Local energies for Rydberg atoms with blockade on a graph of five sites and seven bonds

The bonds ⟨ij⟩ are 1–2, 1–3, 2–3, 2–4, 2–5, 3–4, 3–5. Each atom is 0 or 1 (excited, at energy δ), and bonded atoms are never both excited. Each allowed flip has amplitude −g. Enclose the lowest eigenvalue E₀ for
  (a) g = 2 on sites 2, 3 and 1 elsewhere; δ = 4 on sites 2, 3 and −2 elsewhere
  (b) g = 1; δ = −3
  (c) g = 1; δ = 1

Bounds are rounded outwards (lower ones down, upper ones up). Percentages come from the rounded numbers as printed.

(a) No off-diagonal element is positive, so by Perron–Frobenius some ground state is nonnegative and has every symmetry. Up to the site permutations (1 4 5), (1 4) and (2 3), the amplitudes (with their weights) are ψ₁ on 00000 (1), ψ₂ on 10000 (3), ψ₃ on 01000 (2), ψ₄ on 10010 (3), ψ₅ on 10011 (1). The weight w counts the configurations that share an amplitude. H is symmetric for the squared norm Σ wψ², and ⟨H⟩ = Σ wψ(Hψ)/Σ wψ². On the amplitudes, H acts as
  (Hψ)₁ = −3ψ₂ − 4ψ₃
  (Hψ)₂ = −ψ₁ − 2ψ₂ − 2ψ₄
  (Hψ)₃ = −2ψ₁ + 4ψ₃
  (Hψ)₄ = −2ψ₂ − 4ψ₄ − ψ₅
  (Hψ)₅ = −3ψ₄ − 6ψ₅
The row sums are −7, −5, 2, −7, −9, so E₀ ≥ −9 (Gershgorin).

For any positive ψ, the lowest level is a weighted average of the entry-by-entry ratios Hψ/ψ, as the overlap of ψ with that nonnegative ground state shows. So the least ratio is a lower bound (Barta), while ⟨H⟩ is an upper bound. ψ = (1, 1, 1, 2, 4) gives Hψ = (−7, −7, 2, −14, −30), with ratios −7, −7, 2, −7, −7.5. The least gives E₀ ≥ −15/2 = −7.5, and ⟨H⟩ = (−7 − 21 + 4 − 84 − 120)/(1 + 3 + 2 + 12 + 16) = −114/17 ≤ −6.7058.

ψ = (2, 2, 1, 4, 9) gives Hψ = (−10, −14, 0, −29, −66), with ratios of about −5, −7, 0, −7.25, −7.33. The least gives E₀ ≥ −22/3 ≥ −7.3334, and ⟨H⟩ = (−20 − 84 − 348 − 594)/(4 + 12 + 2 + 48 + 81) = −1046/147 ≤ −7.1156.

ψ = (7, 14, 2, 33, 79) gives Hψ = (−50, −101, −6, −239, −573), with ratios of about −7.14, −7.21, −3, −7.24, −7.25. The least gives E₀ ≥ −573/79 ≥ −7.2532, and ⟨H⟩ = (−350 − 4242 − 24 − 23661 − 45267)/(49 + 588 + 8 + 3267 + 6241) ≤ −7.2435.

Hence −7.2532 ≤ E₀ ≤ −7.2435, a gap of 0.78% of the trial energy's depth below the best unsymmetrized configuration (at −6). Numerically (uncertified) E₀ ≈ −7.24514, so the lower bound has 83% of the slack.

(b) Now
  (Hψ)₁ = −3ψ₂ − 2ψ₃
  (Hψ)₂ = −ψ₁ − 3ψ₂ − 2ψ₄
  (Hψ)₃ = −ψ₁ − 3ψ₃
  (Hψ)₄ = −2ψ₂ − 6ψ₄ − ψ₅
  (Hψ)₅ = −3ψ₄ − 9ψ₅
The row sums are −5, −6, −4, −9, −12, so E₀ ≥ −12.

ψ = (1, 1, 1, 2, 6) gives Hψ = (−5, −8, −4, −20, −60), with ratios −5, −8, −4, −10, −10. The least gives E₀ ≥ −10, and ⟨H⟩ = (−5 − 24 − 8 − 120 − 360)/(1 + 3 + 2 + 12 + 36) = −517/54 ≤ −9.5740.

ψ = (1, 2, 1, 6, 19) gives Hψ = (−8, −19, −4, −59, −189), with ratios of about −8, −9.5, −4, −9.83, −9.95. The least gives E₀ ≥ −189/19 ≥ −9.9474, and ⟨H⟩ = (−8 − 114 − 8 − 1062 − 3591)/(1 + 12 + 2 + 108 + 361) = −4783/484 ≤ −9.8822.

ψ = (3, 7, 1, 22, 72) gives Hψ = (−23, −68, −6, −218, −714), with ratios of about −7.67, −9.71, −6, −9.91, −9.92. The least gives E₀ ≥ −119/12 ≥ −9.9167, and ⟨H⟩ = (−69 − 1428 − 12 − 14388 − 51408)/(9 + 147 + 2 + 1452 + 5184) ≤ −9.9065.

Hence −9.9167 ≤ E₀ ≤ −9.9065, a gap of 1.1% of the trial energy's depth below the best unsymmetrized configuration (at −9). Numerically E₀ ≈ −9.9085, so the lower bound has 80% of the slack.

(c) Now
  (Hψ)₁ = −3ψ₂ − 2ψ₃
  (Hψ)₂ = −ψ₁ + ψ₂ − 2ψ₄
  (Hψ)₃ = −ψ₁ + ψ₃
  (Hψ)₄ = −2ψ₂ + 2ψ₄ − ψ₅
  (Hψ)₅ = −3ψ₄ + 3ψ₅
The row sums are −5, −2, 0, −1, 0, so E₀ ≥ −5.

ψ = (6, 3, 2, 2, 2) gives Hψ = (−13, −7, −4, −4, 0), with ratios of about −2.17, −2.33, −2, −2, 0. The least gives E₀ ≥ −7/3 ≥ −2.3334, and ⟨H⟩ = (−78 − 63 − 16 − 24)/(36 + 27 + 8 + 12 + 4) = −181/87 ≤ −2.0804.

ψ = (18, 9, 6, 5, 3) gives Hψ = (−39, −19, −12, −11, −6), with ratios of about −2.17, −2.11, −2, −2.2, −2. The least gives E₀ ≥ −11/5 = −2.2, and ⟨H⟩ = (−702 − 513 − 144 − 165 − 18)/(324 + 243 + 72 + 75 + 9) = −514/241 ≤ −2.1327.

ψ = (78, 39, 25, 22, 13) gives Hψ = (−167, −83, −53, −47, −27), with ratios of about −2.14, −2.13, −2.12, −2.14, −2.08. The least gives E₀ ≥ −167/78 ≥ −2.1411, and ⟨H⟩ = (−13026 − 9711 − 2650 − 3102 − 351)/(6084 + 4563 + 1250 + 1452 + 169) ≤ −2.1334.

Hence −2.1411 ≤ E₀ ≤ −2.1334, a gap of 0.36% of the trial energy's depth below the best unsymmetrized configuration (at 0). Numerically E₀ ≈ −2.13347, so the lower bound has over 99% of the slack.